3 + 4 unequal charges on the sphere S² with the long-range repulsion −r

7 classical particles lie on the unit sphere in ℝ³: 3 of kind A with charge q = 1 and 4 of kind B with charge q = 10. A pair at chord distance r has the energy qq′ times −r. Enclose the lowest total energy E₀.

Bounds are rounded outwards (lower ones down, upper ones up). Unless stated otherwise, gaps come from the printed bounds.

With t = x·y = 1 − r²/2, two unit charges have f(t) = −(2 − 2t)^(1/2). The zonal polynomials of S² are P₁ = t, P₂ = (3t² − 1)/2, P₃ = (5t³ − 3t)/2, P₄ = (35t⁴ − 30t² + 3)/8, … By the addition theorem, Σ_ij z_i z_j P_k(t_ij) ≥ 0 for any weights z.

First take z = q. Then any h = Σ c_k P_k ≤ f with c₁, c₂, … ≥ 0 gives E₀ ≥ [1849c₀ − 403h(1)]/2, as Σq = 43 and Σq² = 403. That is the Delsarte–Yudin problem for M = 1849/403 ≈ 4.588 equal particles. If their low multipoles vanished, a particle's partners would have Σ t^j = M⟨t^j⟩ − 1, with the uniform average ⟨t^j⟩, that is −1, 0.5294, −1, … The best h of degree m touches f at the nodes t of their Gauss or Radau rule, with weights w, and proves 201.5 Σ w f. The table uses the unrounded t and w.
m | t (w) | f(t) | lower bound
1 | −0.279 (3.59) | −1.599 | −1156.22
2 | −1 (0.42), −0.182 (3.16) | −2.000, −1.537 | −1151.16

A single h touches f at the same t for all pairs, whatever their charges. Instead give pairs of the kinds a and b their own h_ab = c_ab + Σ G_k[a, b] P_k ≤ f. If the matrices G_k are positive semidefinite, each multipole term T_k = ½ Σ_ij q_i q_j G_k[a_i, a_j] P_k(t_ij) is nonnegative, and E is a constant plus Σ_pairs qq′(f − h_ab) + Σ T_k. A certificate of degree 3, checked in interval arithmetic, is
h_AA = −1.36919 + 0.803 P₁ + 0.1832 P₂ + 0.1182 P₃
h_AB = −1.36251 + 0.7382 P₁ + 0.1089 P₂ + 0.0082 P₃
h_BB = −1.38551 + 0.6787 P₁ + 0.0648 P₂ + 0.0006 P₃
The G_k pass an exact positivity test, with determinants 5.7×10⁻⁵, 1.2×10⁻⁵, 3.7×10⁻⁶. The constant is qq′c_ab for each pair, less ½q² Σ_k G_k[a, a] for each particle:
E₀ ≥ 3 × (−1.36919) + 120 × (−1.36251) + 600 × (−1.38551) − 1.5 × 1.1044 − 200 × 0.7441 = −1149.39137.

Semidefinite programs give the best certificates. The middle columns are the dual optimum's nearest shell with at least 0.05 partners, as t (partners), and are uncertified.
degree | A around A | A around B | B around B | lower bound | seconds
1 | 0.188 (2) | −0.039 (3) | −0.329 (3) | −1154.98 | 0.05
2 | 0.61 (2) | 0.257 (2.24) | −0.312 (2.94) | −1149.431 | 0.08
3 | 0.822 (2) | 0.22 (2.28) | −0.304 (2.91) | −1149.313 | 0.1
4 | 0.859 (1.5) | 0.237 (2.29) | −0.307 (2.91) | −1149.256 | 0.1
7 | 0.905 (0.38) | 0.278 (2.25) | −0.314 (2.92) | −1149.2042 | 0.2
14 | 0.905 (0.38) | 0.278 (2.25) | −0.314 (2.92) | −1149.2042 | 0.5

The best of 800 numerical descents (point group C3v) has its nearest pairs in these ranges (up to four in a row).
pairs | t (partners) | energy of all such pairs
A around A | −0.32 (2) | −4.8800
A around B | 0.34 to 0.31 (2.25), −1 (0.75) | −164.9310
B around B | −0.29 (1.5), −0.37 (1.5) | −979.2939
So −1149.2042 ≤ E₀ ≤ −1149.1049. Relative to the correlation energy (the 185.1 saved over random positions), the gap is 1.1% with a single h of degree 2, and with matrices 3.2% at degree 1, 0.18% at 2, 0.11% at 3, 0.082% at 4, 0.054% at 7 and 0.054% at 14.

From unrounded values, the last gap comes from T₃ (29%), f − h on BB pairs (15%), f − h on AB pairs (12%), T₅ (12%) and other terms, each no larger (32% in all). In the degree-14 certificate, the top eigenvectors of G₁, G₂, …, times the charges, weight a B 9.15, 5.86, 0.72, −0.84, −3.3 times as much as an A, against the charge ratio 10.